A donor in a prolate valley and a parabolic well

The masses along x, y and z are 1, 1 and 5. In effective atomic units H = ½p_x² + ½p_y² + 0.1p_z² + 0.9z² − 1/r. Enclose E, the lowest level with L_z = m = 1 and even parity under z → −z, in the 3D continuum.

Bounds are rounded outwards (lower ones down, upper ones up). Gaps and percentages come from the printed numbers.

Without the attraction the spectrum starts at E₀ = 0.3, the zero-point energy of the well.

Lowering every inverse mass to 0.2 and dropping the harmonic term leaves a Coulomb level with n = 2, so E ≥ −1/(2·0.2·2²) ≥ −0.6250. The kinetic energy contains 0.1(p_x² + p_y² + p_z²) and 0.4(p_x² + p_y²). Each can take part of the charge, as a Coulomb problem in 3 and 2 dimensions with n ≥ 2 and 3/2. Shares in the ratio 0.8 : 1.8 give E ≥ −1/5.2 ≥ −0.1924. From above, the trial function r e^(−λr) with nℓ = 2p has ⟨H⟩ = 0.42λ² − 0.5λ + 1.35/λ², and λ = 1.5 gives E ≤ 0.795.

To prove E ≥ ε, show that H − ε has no negative eigenvalue. For a share t of the kinetic energy, write H − ε = [t(p² + λ²)/2 − 1/r] + W. The bracket is diagonal in the Sturmians, which are Coulomb functions with the common exponent λ and ⟨1/r⟩ = 1. Its entries are tλn − 1, with n = radial nodes + ℓ + 1, so only the first few are negative. W is a sum of squares ‖Xψ‖². Projecting each Xψ on a few Sturmians can only lower it, and leaves a finite matrix (Bazley–Fox).

Take t = 0.2, λ = 1.35 and ε = −0.1823, so that W = 0.4(p_x² + p_y²) + 0.9z² + 0.00005. Drop the last term, which is positive. Let c₁ to c₈ be ψ's coefficients on (nℓ) = 2p, 3p, 4p, 4f, 5p, 5f, 6p, 6f. The bracket is nonnegative on all others, and on these it gives
  −0.46c₁² − 0.19c₂² + 0.08c₃² + 0.08c₄² + 0.35c₅² + 0.35c₆² + 0.62c₇² + 0.62c₈².
Projected on n ≤ 4, the term in p_x² + p_y² adds
  0.8400(c₁ + (3/7)c₂ − (2√10/35)c₃ + 0.3794c₄ − (3√5/70)c₅ + (6√30/245)c₆)²
  + 0.9257(c₂ + (√10/10)c₃ − (√15/210)c₄ − (√5/10)c₅ + (2√30/35)c₆)²
  + 0.6480(c₃ − (√6/42)c₄ + (√2/2)c₅ − (2√3/21)c₆)²
  + 0.3086(c₄ + (√2/4)c₆)²
  + 0.2700(c₅)²
  + 0.2700(c₆)².
The term in z² adds
  1.097(c₁ − (3/2)c₂ + (3√10/10)c₃ + (8√15/15)c₄ − (√5/10)c₅ − (2√30/15)c₆)²
  + 1.920(c₂ − (3√10/5)c₃ − 1.180c₄ + (3√5/5)c₅ + 2.295c₆ − (2√35/35)c₇ − (8√15/35)c₈)².
The sum has the diagonal 1.48, 5.28, 8.75, 7.87, 4.51, 11.5, 0.839, 2.12. Eliminating c₈ down to c₁ gives the pivots 2.12, 0.684, 4.04, 1.34, 3.81, 1.13, 0.889, 0.076. With no negative pivots, E ≥ −0.1823.

Now every square is projected on n ≤ N + 1 and ℓ ≤ max ℓ + 1. The upper bound is Rayleigh–Ritz's on n ≤ N, with its own λ, and both are checked in interval arithmetic.
N | max ℓ | functions | λ | t | lower | upper | gap/binding | seconds, given λ
2 | 1 | 1 | 2.5 | 0.082 | −0.09 | 0.80 | 4.3 | 0.03
3 | 2 | 2 | 3 | 0.058 | −0.06 | 0.74 | 3.8 | 0.04
4 | 3 | 4 | 2.2 | 0.078 | −0.007 | 0.36 | 1.8 | 0.04
6 | 5 | 9 | 2.2 | 0.067 | 0.037 | 0.23 | 0.93 | 0.05
8 | 7 | 16 | 2.2 | 0.06 | 0.062 | 0.162 | 0.48 | 0.05
11 | 10 | 30 | 2.5 | 0.048 | 0.077 | 0.132 | 0.26 | 0.05
15 | 14 | 56 | 3 | 0.035 | 0.0875 | 0.106 | 0.089 | 0.06
21 | 18 | 108 | 3 | 0.034 | 0.0904 | 0.0967 | 0.030 | 0.07
29 | 22 | 198 | 4 | 0.021 | 0.09125 | 0.0935 | 0.011 | 0.1
41 | 28 | 378 | 5 | 0.014 | 0.09148 | 0.09199 | 0.0024 | 0.3
56 | 36 | 684 | 6 | 0.01 | 0.091526 | 0.091601 | 3.6e-4 | 1
The binding energy obeys 0.208399 ≤ E₀ − E ≤ 0.208474, and relative gaps use its lower end. The earlier lower bounds fall short of the best upper one by 344% (heaviest mass), 136% (split charge) and 131% (the worked projection).

At N = 29 and ε = 0.09125, W = 0.4895(p_x² + p_y²) + 0.0895|p_z − 3iz|² + 0.0945z² + 0.00925. Without the term in p_x² + p_y², the bound is −3.3; without |p_z − 3iz|², the bound is 0.0894; without z², the bound is 0.075.

Keeping only the lowest angular momenta, at N = 29 and the same λ, with t searched afresh:
max ℓ | its weight in ψ at N = 56 (uncertified) | lower | upper
1 | 0.5279 | −0.10 | 0.72
3 | 0.2394 | −0.005 | 0.36
5 | 0.1165 | 0.062 | 0.22
7 | 0.0573 | 0.078 | 0.162
9 | 0.0286 | 0.0842 | 0.132

The best Ritz function's moments (uncertified), with the first trial's in brackets, are ⟨1/r⟩ ≈ 0.400 (0.750), ⟨x² + y²⟩ ≈ 12.6 (2.67), ⟨z²⟩ ≈ 0.162 (0.667), ⟨p_x² + p_y²⟩ ≈ 0.382 (1.80) and ⟨p_z²⟩ ≈ 1.55 (0.450).

Other levels, bounded the same way:
sector | level | lower | upper | level − E ≥ | ≤
m = 0, even in z | 1 | −0.68255 | −0.68252 | −0.77416 | −0.77404

Varying the coefficient of z²:
coefficient of z² | E₀ | binding at least | at most
0.144 | 0.12 | 0.19877 | 0.19879
0.576 | 0.24 | 0.20622 | 0.20642
0.9 | 0.3 | 0.20839 | 0.20848
2.304 | 0.48 | 0.2095 | 0.2125